Bounds on the strength of the ¹A′ → ¹A″ line of HSiBr

HSiBr lies in the yz plane, with z pointing from Si to Br and H on the +y side. It has Si–H = 1.54 Å, Si–Br = 2.27 Å and ∠HSiBr = 95°. Ĥ is the Coulomb Hamiltonian of 12 electrons (38 more are frozen) in 9 orbitals: 15a′² 16a′² 17a′² 6a″² 18a′² 19a′² of Hartree–Fock (RHF) in cc-pVDZ, and the 3 virtual combinations closest to the STO-3G space. Its rounded integrals define a finite-basis problem, not the continuum one. Energies are in mEh, with totals counted from E(RHF) = −2861.893 Eh. The Fock levels are 15a′ −1011 (91% on Br), 16a′ −664 (57% on Si), 17a′ −486 (52% on Br), 6a″ −430, 18a′ −430, 19a′ −346 (60% on Si), 7a″ 102 (94% on Si), 20a′ 251 (74% on Si) and 21a′ 419 (59% on Si). Percentages are uncertified weights of orbitals on atoms and, below, of vectors in excitations i → a of the RHF determinant (only the largest are listed). The active orbitals are then relaxed to minimize the mean energy of the two states below (CASSCF), and keep their names.

ψ₀ is the lowest of 1316 ¹A′ states and ψ₁ the lowest of 1204 ¹A″ states (in Cs), ω above it. Bound T = |⟨ψ₁|Σx|ψ₀⟩|, with the sum over electrons, in bohr, and this component's oscillator strength f = ⅔ωT² (ω in Eh), given sharp floors under the next level of each symmetry. The trial pairs φ₀, φ₁ start from the determinant with RHF's occupations and its best combination of single excitations (rank 0/1), and are improved by configuration interaction up to the given excitation ranks. Bounds are rounded outwards. Widths are taken from the printed bounds; other table entries, intermediate steps and diagnostics use unrounded values.

As an exception, the bounds on f come from the printed ones on T and ω. The sines s₀ and s₁ and the margin e are rounded up, and the percentage after “at least” down.

ψ₁ is 92% 19a′ → 7a″. The second levels, rounded down and proved by untimed Cholesky factorizations, are β = 162 for ¹A′ (83% 6a″ → 7a″) and 143 for ¹A″ (89% 18a′ → 7a″). Filling the highest eigenvalues of x in these orbitals, 1.4, 1.06, 0, 0, 0 and 0, with 12 electrons gives ‖Σx‖ ≤ 5.0.

A trial state with mean energy E and spread σ is within an angle tan θ ≤ σ/(β − E) of its target; call the resulting sines s₀ and s₁. Let t = |⟨φ₁|Σx|φ₀⟩|, and let Δ_j = √(‖Σx φ_j‖² − t²) be the size of whatever else the operator makes of φ_j. Splitting each ψ along and across its φ, Cauchy–Schwarz puts T within e = s₁Δ₀ + s₀Δ₁ + s₀s₁‖Σx‖ of t cos θ₀ cos θ₁.

At rank 4/5, tan θ₀ ≤ 8.339/(162 + 38.074) and tan θ₁ ≤ 2.560/(143 − 55.215), so s₀ = 0.0417 and s₁ = 0.0292. There t = 0.5317, Δ₀ = 1.52 (88% 16a′ → 7a″ and 4.8% 18a′ → 7a″) and Δ₁ = 1.37 (45% 16a′ 19a′ → 7a″² and 32% 19a′² → 7a″²). So e = 0.0292×1.52 + 0.0417×1.37 + 0.0417×0.0292×5.0 ≈ 0.108, and T lies between 0.9987×0.5317 − e and 0.5317 + e, in [0.42, 0.64]. Temple's corrections σ²/(β − E) are 0.348 and 0.0747, which put ω in [93.21, 93.64] about E₁ − E₀ = 93.288.
trial pair | dimensions | ms | t | Δ₀ | Δ₁ | s₀ | s₁ | T | ω | f
rank 0/1 | 1/7 | 0.3 | 0.7259 | 1.62 | 1.49 | 0.789 | 0.989 | [0, 7.4] | [−1320, 366] | ≤ 14
rank 2/3 | 106/374 | 8 | 0.5457 | 1.53 | 1.37 | 0.273 | 0.490 | [0, 2.4] | [65, 109] | [0, 0.42]
rank 3/4 | 396/824 | 70 | 0.5402 | 1.53 | 1.36 | 0.213 | 0.232 | [0, 1.5] | [87, 102] | [0, 0.16]
rank 4/5 | 891/1129 | 230 | 0.5317 | 1.52 | 1.37 | 0.0417 | 0.0292 | [0.42, 0.64] | [93.21, 93.64] | [0.010, 0.026]
rank 5/6 | 1216/1204 | 380 | 0.5316 | 1.52 | 1.37 | 0.0187 | <10⁻⁷ | [0.506, 0.558] | [93.308, 93.378] | [0.0159, 0.0194]

At rank 4/5, 53% of e comes from the lower state's angle alone; the upper state is 88 below its β, and the lower one 200. At rank 5/6, where one trial state is all but exact, T's interval, of first order in the errors, is 9.8% of its middle wide, while ω's, of second order, is 0.075%. This space has no diffuse or outer correlating orbitals, so the real line can lie far from the model's. The starting pair gives f = 0.0371, at least 91% too high.

Varying ∠HSiBr, with new orbitals, rank 5/6 gives:
∠HSiBr | upper state | s₀ | s₁ | T | ω
90° | 91% 19a′ → 7a″ | 0.0189 | <10⁻⁷ | [0.485, 0.538] | [95.870, 95.942]
95° | 92% 19a′ → 7a″ | 0.0187 | <10⁻⁷ | [0.506, 0.558] | [93.308, 93.378]
120° | 93% 19a′ → 7a″ | 0.0205 | <10⁻⁷ | [0.531, 0.589] | [70.636, 70.718]
140° | 93% 19a′ → 7a″ | 0.0309 | <10⁻⁷ | [0.503, 0.588] | [45.16, 45.31]
160° | 92% 19a′ → 7a″ | 0.0618 | <10⁻⁷ | [0.43, 0.61] | [15.62, 15.97]

The energy ω falls at each step from 90° to 160°.